Weighted clusters for the mixed-field Ising antiferromagnet on the frustrated bilayer kagome lattice, J = (1, 1, 0.4), g = 3.5, h = 2.5

Spins 1/2 with Pauli matrices X, Y, Z sit on the infinite frustrated bilayer kagome lattice. Its 2D cell has six sites (A1 to A6), and A3(−1,1) is A3 shifted by (−1,1) cells. Each cell's 27 bonds form three symmetry classes:
class 1, J₁ = 1: A1–A3, A1–A3(−1,1), A1–A5, A1–A5(0,1), A2–A4, A2–A4(1,−1), A2–A6, A2–A6(1,0), A3–A5, A3–A5(1,0), A4–A6, A4–A6(0,1) (in a layer, making separate nets)
class 2, J₂ = 1: A1–A4, A2–A3, A5–A6 (rungs, making dimers)
class 3, J₃ = 0.4: A1–A2, A1–A2(−1,1), A1–A6, A1–A6(0,1), A2–A5, A2–A5(1,0), A3–A4, A3–A4(1,−1), A3–A6, A3–A6(1,0), A4–A5, A4–A5(0,1) (diagonals between the layers, making a connected net)
H = Σ J ZᵢZⱼ − h Σ Xᵢ − g Σ Zᵢ counts each bond once, with g = 3.5 and h = 2.5. Bound the ground-state energy per site, e.

Bounds are rounded outwards (lower ones down, upper ones up). Gaps and percentages come from the printed numbers.

Let z₁, z₂, z₃ be the means of ⟨ZZ⟩ over each class, x that of ⟨X⟩ over the sites and m that of ⟨Z⟩ over the sites. Then e = 2z₁ + 0.5 z₂ + 0.8 z₃ − 2.5 x − 3.5 m. A site's X term anticommutes with its half of its bonds plus its Z term, of norm 6.8. Their squares add, so e ≥ −√(2.5² + 6.8²) ≥ −7.2450.

Any state bounds e from above. These repeat a unit along the given cell vectors, perhaps with commuting or disjoint gates on top, so that interval arithmetic can evaluate them on the infinite lattice.
optimized unit | repeated by | e ≤
six unentangled spins | (1,0) (0,1) | −3.1660
six spins with 27 commuting gates exp(−iθSᶻSᶻ), one a bond, in local axes | (1,0) (0,1) | −3.2978
one 16-site and one 8-site cluster | (2,−2) (1,1) | −3.2625
one 12-site cluster joined by four 3-site gates | (1,0) (1,−2) | −3.3046

For Anderson's cluster bound, spread one cell's total couplings, 12 for z₁, 3 for z₂, 4.8 for z₃, −15 for x and −21 for m, over the matching terms in a cluster, to make an operator W. Averaged over its symmetry copies, ⟨W⟩ = 6e in the ground state, so e ≥ λ/6 for its lowest eigenvalue λ. The weights can be tuned, and other terms added with weights that cancel over equivalent places, since neither changes that average. These are six of 47 clusters tried with tuned weights, each the best trade-off of bound and simplicity in its size range, except IV, picked as a weaker contrast:
I, a 5-site simplex: A1, A2, A4, A5, A6
II, a triangle with four of its eleven neighbours: A1, A2, A4, A6, A3, A6(0,1), A2(−1,1)
III, a 6-site simplex with two of its twelve neighbours: A1, A2, A3, A4, A5, A6, A5(1,0), A1(1,−1)
IV, A1 with eight of its nine neighbours: A1, A3, A5, A5(0,1), A3(−1,1), A2, A6, A6(0,1), A2(−1,1)
V, a class-2 bond with its eight neighbours: A1, A4, A2, A3, A5, A6, A5(0,1), A6(0,1), A2(−1,1), A3(−1,1)
VI, a class-1 triangle with nine of its 15 neighbours: A1, A3, A5, A2, A4, A6, A1(0,−1), A3(−1,0), A5(1,0), A5(0,1), A1(1,−1), A3(−1,1)

The table has certified lower bounds on e, with the number of free weights in brackets. The gap is from a row's best bound to the best trial state's energy, relative to that energy's magnitude, 3.3046.
cluster | sites | bonds by class | equal weights | tuned weights | added pair terms | added three-site terms | gap | seconds
I | 5 | 4+2+4 | −3.4564 | −3.4071 (7) | −3.4068 (20) | −3.4052 (66) | 3.0% | 0.2
II | 7 | 7+2+6 | −3.5939 | −3.3615 (24) | −3.3373 (89) | not run | 0.99% | 1
III | 8 | 9+3+8 | −3.5145 | −3.3401 (17) | −3.3211 (57) | not run | 0.50% | 2
IV | 9 | 8+4+8 | −3.6209 | −3.3692 (7) | −3.3557 (30) | −3.3541 (160) | 1.5% | 27
V | 10 | 12+5+12 | −3.5502 | −3.3301 (5) | −3.3205 (16) | −3.3203 (62) | 0.48% | 4
VI | 12 | 15+3+12 | −3.5035 | −3.3252 (8) | −3.3161 (28) | not run | 0.35% | 13
On VI, tuned weights close 90% of the gap from −3.5035 and added pair terms 4.6%. The 8 sites of III beat the 9 of IV by 0.033.

Number the sites of V from 1 to 10. Each row's terms share its weight evenly.
for | terms | equal weight | mean in a ground state of that W | tuned weight
z₁ | 1–4, 1–5, 1–7, 1–10, 2–3, 2–6, 2–8, 2–9 | 8 | −0.441 | 10.4
z₁ | 3–6, 4–5, 7–10, 8–9 | 4 | 0.380 | 1.6
z₂ | 1–2 | 0.6 | 0.246 | 2
z₂ | 3–4, 5–6, 7–8, 9–10 | 2.4 | 0.395 | 1
z₃ | 1–3, 1–6, 1–8, 1–9, 2–4, 2–5, 2–7, 2–10 | 3.2 | −0.351 | 3.9
z₃ | 3–5, 4–6, 7–9, 8–10 | 1.6 | 0.413 | 0.9
x | 1, 2 | −3 | 0.792 | −12
x | 3, 4, 5, 6, 7, 8, 9, 10 | −12 | 0.732 | −3
m | 1, 2 | −4.2 | −0.513 | −11.7
m | 3, 4, 5, 6, 7, 8, 9, 10 | −16.8 | 0.650 | −9.3
Equal weights let m be −0.513 on site 1 but 0.650 on the equivalent site 3. Tuning gives these two terms the weights −5.9 and −1.2, and both means become 0.344 in a mixture of the tuned W's lowest states. With these rounded weights, interval Cholesky factorization proves W ≥ −19.9817, so e ≥ −3.3303. The table's −3.3301 comes from a separate certificate, with the weights tuned to seven decimals.

That optimum still tells apart operators that the lattice makes equivalent. Added terms equalize the set below, the best of up to four tried, using one of the eleven further free weights.
added terms | mean beforehand | weight
Y₁Y₄, Y₁Y₅, Y₁Y₇, Y₁Y₁₀, Y₂Y₆, Y₂Y₈, Y₂Y₃, Y₂Y₉ | 0.137 | −1.25
Y₃Y₆, Y₄Y₅, Y₈Y₉, Y₇Y₁₀ | 0.201 | 1.25
The ten earlier weights are now 9.32, 2.68, 2.04, 0.96, 3.86, 0.94, −12.29, −2.71, −11.4, −9.6. With this rounding, W ≥ −19.9282, so e ≥ −3.3214, a gain of 0.0089. The table's −3.3205 comes from a separate certificate, with all 16 free weights tuned to seven decimals.

The best lower bound is the table's entry for VI with added pair terms, whose certificate isn't printed. So −3.3161 ≤ e ≤ −3.3046, which is 0.1386 to 0.1501 below the unentangled state's −3.1660.
uncertified mean | optimum of cluster VI | best trial state | difference × coefficient in e
z₁ | 0.0141 | 0.0211 | 0.0140
z₂ | 0.0506 | 0.0255 | −0.0126
z₃ | 0.0942 | 0.1234 | 0.0234
x | 0.8909 | 0.8938 | −0.0073
m | 0.3479 | 0.3497 | −0.0063
The last column adds up to 0.0112, which differs from cluster VI's gap of 0.0115 owing to rounding.

Retuning cluster V, without added terms, at other values of h gives these bounds, beside some of its uncertified means:
h | e ≥ | x
1 | −2.0962 | 0.69
1.5 | −2.4767 | 0.81
2 | −2.8943 | 0.86
3 | −3.7771 | 0.90
3.5 | −4.2317 | 0.92
4.5 | −5.1572 | 0.93
Used as a trial state at another h, the original ground state has energy e + (−x)(h − 2.5), which can't be below that row's bound. Since e ≤ −3.3046, h = 4.5 gives x ≤ (−5.1572 + 3.3046)/(−2) ≤ 0.927 and h = 1.5 gives x ≥ (−2.4767 + 3.3046)/1 ≥ 0.827.